O(6) quantum rotors on the triangular bilayer

Each site of the infinite triangular bilayer (one layer directly above the other) has a unit vector n with 6 components, whose squared angular momentum L² has levels l(l + 4). A site has 6 in-plane bonds and 1 interlayer bond.
H = ½ Σ L_i² − 4 Σ_in-plane n_i·n_j − Σ_interlayer n_i·n_j.
Bound the ground-state energy per site, e.

Bounds are rounded outwards (lower ones down, upper ones up). Gaps come from the printed bounds.

Write the coupling as −(25/2)n·γn, where the matrix γ has 0.16 on in-plane bonds and 0.04 on interlayer bonds. Then −1 ≤ γ ≤ 1, and dropping L² gives e ≥ −25/2. Next give each bond the share |γ_ij| of its ends' kinetic energy. Its ground state is rotation invariant, and there it is |γ_ij| times the pendulum L² − 25 cos θ, with cos θ = n_i·n_j, which is tridiagonal on the zonal harmonics C_l, since cos θ C_l = ((l + 4)C_(l+1) + l C_(l−1))/(2l + 4). Its off-diagonal entries are negative, so putting any positive numbers in place of the C_l bounds it by the least ratio of a row's value to its C_l. Successive ratios C_l/C_(l−1) = 0.452, 0.34, 0.262, 0.206, 0.167, 0.169, 1, 1, … give at least −11.31. The shares add up to ½ per site, so e ≥ −5.655.

Completing a square gives L_i² ≥ div F_i − F_i² for any tangent field F_i. For a matrix B = b(γ), let F_i be the part of (Bn)_i tangent to the sphere, and s = n_i·(Bn)_i. Then L_i² ≥ 5(B_ii − s) + s² − (Bn)_i², and s² − 5s ≥ −25/4. What is left of H is a quadratic form in unit vectors, which its extreme eigenvalue bounds, so
e ≥ (5/2) tr b − 25/8 − ½ max(b² + 25γ),
with the trace taken per site and the maximum over −1 ≤ γ ≤ 1. Closed walks, with steps u = 0.16 and v = 0.04, give tr γ² = 6u² + v² = 0.1552, tr γ³ = 12u³ = 0.049152, tr γ⁴ = 90u⁴ + 36u²v² + v⁴ ≈ 0.0605, tr γ⁵ = 360u⁵ + 120u³v² ≈ 0.0385 and tr γ⁶ = 2040u⁶ + 1350u⁴v² + 90u²v⁴ + v⁶ ≈ 0.0356, while tr γ = 0.
b = 4.37 − 2.86γ has tr b = 4.37 and b² + 25γ = 19.0969 + 0.0036γ + 8.1796γ² ≤ 27.281, so e ≥ −5.841.
b = 5 − 2.83γ − 1.63γ² has tr b ≈ 4.74702 and b² + 25γ = 25 − 3.3γ − 8.2911γ² + 9.2258γ³ + 2.6569γ⁴ ≤ 25.292, so e ≥ −3.904.
b = 5.02 − 2.55γ − 1.25γ² − 0.76γ³ has tr b ≈ 4.78864 and b² + 25γ = 25.2004 − 0.602γ − 6.0475γ² − 1.2554γ³ + 5.4385γ⁴ + 1.9γ⁵ + 0.5776γ⁶ ≤ 25.216, so e ≥ −3.762.
The spherical model's b = √(25 − 25γ) has tr b ≥ 4.8561 by Gauss quadrature, so e ≥ −3.485, which is the spin-wave energy less 25/8.

From above, independent rotors with |ψ|² = exp(κ cos θ) have ⟨cos θ⟩ = m(κ) = I₃(κ)/I₂(κ) and energy (5/8)κm − (25/2)m². At κ = 7.5, m = 0.70465 and e ≤ −2.903. The bound from a Jastrow state, |ψ|² = exp(−0.24 × potential energy), is only −0.875. If |ψ|² is the distribution of the directions of correlated Gaussian vectors, the bound is only −2.564.

The table collects the lower bounds, by the degree of b. Gaps to −2.903 are relative to the best trial state's |e|, 2.903.
method | e ≥ | gap | seconds
single bonds | −5.655 | 95% | –
degree 1 | −5.841 | 101% | 0.005
degree 2 | −3.904 | 34% | 0.007
degree 3 | −3.762 | 30% | 0.01
degree 5 | −3.561 | 23% | 0.02
degree 8 | −3.502 | 21% | 0.08
square root | −3.485 | 20% | 0.2
So −3.485 ≤ e ≤ −2.903. Second-order perturbation theory gives −(3 × 16 + 1/2 × 1)/30 ≈ −1.617, above a trial state. Spin waves give −25/2 + 5/2 × 4.856 ≈ −0.36, above a trial state.

With the coupling scaled, and the better lower bound's gap relative to the size of the upper bound:
factor | e ≥ (bonds) | e ≥ (square root) | e ≤ | state | gap
1/8 | −0.1597 | −0.0331 | −0.0245 | Jastrow | 35%
1/4 | −0.592 | −0.147 | −0.098 | Gaussian | 50%
1/2 | −1.96 | −0.80 | −0.48 | Gaussian | 67%
2 | −14.53 | −10.96 | −10.18 | product | 7.7%
4 | −34.38 | −28.85 | −27.84 | product | 3.6%
16 | −166.76 | −154.57 | −152.82 | product | 1.1%